How low can the lattice energy of rigid-ion YN be, over all crystal structures?

Ions are modelled as classical hard spheres with central point charges: Y³⁺ of radius 0.9 Å and N³⁻ of radius 1.45 Å. Two ions that don't overlap have the energy Z_i Z_j/r, with r in Å, so the unit is e²/(4πε₀ Å), about 14.4 eV. The radii only define a model, which needn't reproduce a real compound. Bound E₀, the infimum of the Ewald energy per formula unit over all periodic arrangements with the composition YN, at any density and with any cell.

Bounds are rounded outwards (lower ones down, upper ones up). Gaps and the bounds on M come from the printed energy bounds.

Onsager spreads each charge over its ion's surface. By Newton's theorem no pair energy changes, and the total with the self-energies Z²/(2R) is a nonnegative field energy. So E₀ ≥ −(9/0.9 + 9/1.45)/2 ≈ −(10 + 6.2069)/2 ≥ −8.11. Shells of like sign may overlap, since that only lowers their repulsion. So the cations' shells can grow by δ if the anions' shrink by δ. The best δ solves 9/(0.9 + δ)² = 9/(1.45 − δ)², and δ = 0.27 gives E₀ ≥ −(9/1.17 + 9/1.18)/2 ≈ −(7.6923 + 7.6271)/2 ≥ −7.660.

The contact distances are Y–Y 1.8, Y–N 2.35, N–N 2.9, and the radius ratio is 0.62. Each structure type (or its antitype) below has its free parameters tuned within a range and is shrunk until ions touch. Only the nearest shells are listed.
type | N around Y | touching, to 0.5% | volume (Å³) | E, at most
rock salt | 6 at 2.35, 8 at 4.07 | Y–N | 26.0 | −6.692
NiAs (c/a = 1.75) | 6 at 2.35, 6 at 4.00 | Y–N | 25.9 | −6.635
hexagonal BN (c/a = 1.16) | 5 at 2.35, 15 at 4.70 | Y–N | 33.7 | −6.505
CsCl | 8 at 2.51, 24 at 4.81 | N–N | 24.4 | −6.316
wurtzite (c/a = 1.45) | 4 at 2.35, 1 at 3.40 | Y–N | 39.2 | −6.294
zinc blende | 4 at 2.35, 12 at 4.50 | Y–N | 40.0 | −6.273
The first is Fm-3m with a = 4.700, Y at (0, 0, 0), N at (1/2, 1/2, 1/2).
The rock salt type lies 0.968 above the better smearing bound. No shells overlap in it, so all of that is field energy.

More generally, replace each pair energy by a smooth h_ij(r) that is no larger beyond contact. If the matrix of Fourier transforms ĥ_ij(k) is positive semidefinite, the sum of h over all pairs and self-pairs is a sum of squares over k, so E₀ ≥ −[h_YY(0) + h_NN(0)]/2. A semidefinite program takes h_ij as a Gaussian-smoothed pair energy plus a polynomial in r² times a Gaussian, and interval arithmetic verifies it. Its dual is the relaxed optimum, a set of neighbour shells (uncertified, and counted only above 0.02 neighbours) that no crystal need have. Gaps are relative to the best lattice energy found.
method | N touching Y | h_YY(0), h_NN(0) | lower bound | gap | seconds (per Gaussian width)
ionic radii | – | 10.000, 6.207 | −8.11 | 21% | –
shifted radii | – | 7.692, 7.627 | −7.660 | 14% | –
degree 3 | 8.16 | 6.978, 6.978 | −6.978 | 4.3% | 0.2
degree 7 | 7.39 | 6.8404, 6.8403 | −6.841 | 2.2% | 0.2
degree 15 | 7.34 | 6.832, 6.832 | −6.832 | 2.1% | 0.6
degree 23 | 7.33 | 6.8312, 6.8311 | −6.832 | 2.1% | 1.2
So −6.832 ≤ E₀ ≤ −6.692.

nearest shells | relaxed optimum | rock salt type
Y around Y | 10.2 at 3.05, 13.7 at 4.48 | 12 at 3.32, 6 at 4.70
N around Y | 7.33 at 2.35, 21.3 at 4.52 | 6 at 2.35, 8 at 4.07
N around N | 10.2 at 3.05, 13.7 at 4.48 | 12 at 3.32, 6 at 4.70
Without the hard cores between like charges, the gap grows by less than a hundredth of itself.

Write E = −9M/2.35, so that M is the Madelung constant at the contact distance. The rock salt type has M ≥ 1.747, and no arrangement of these ions has M > 1.784.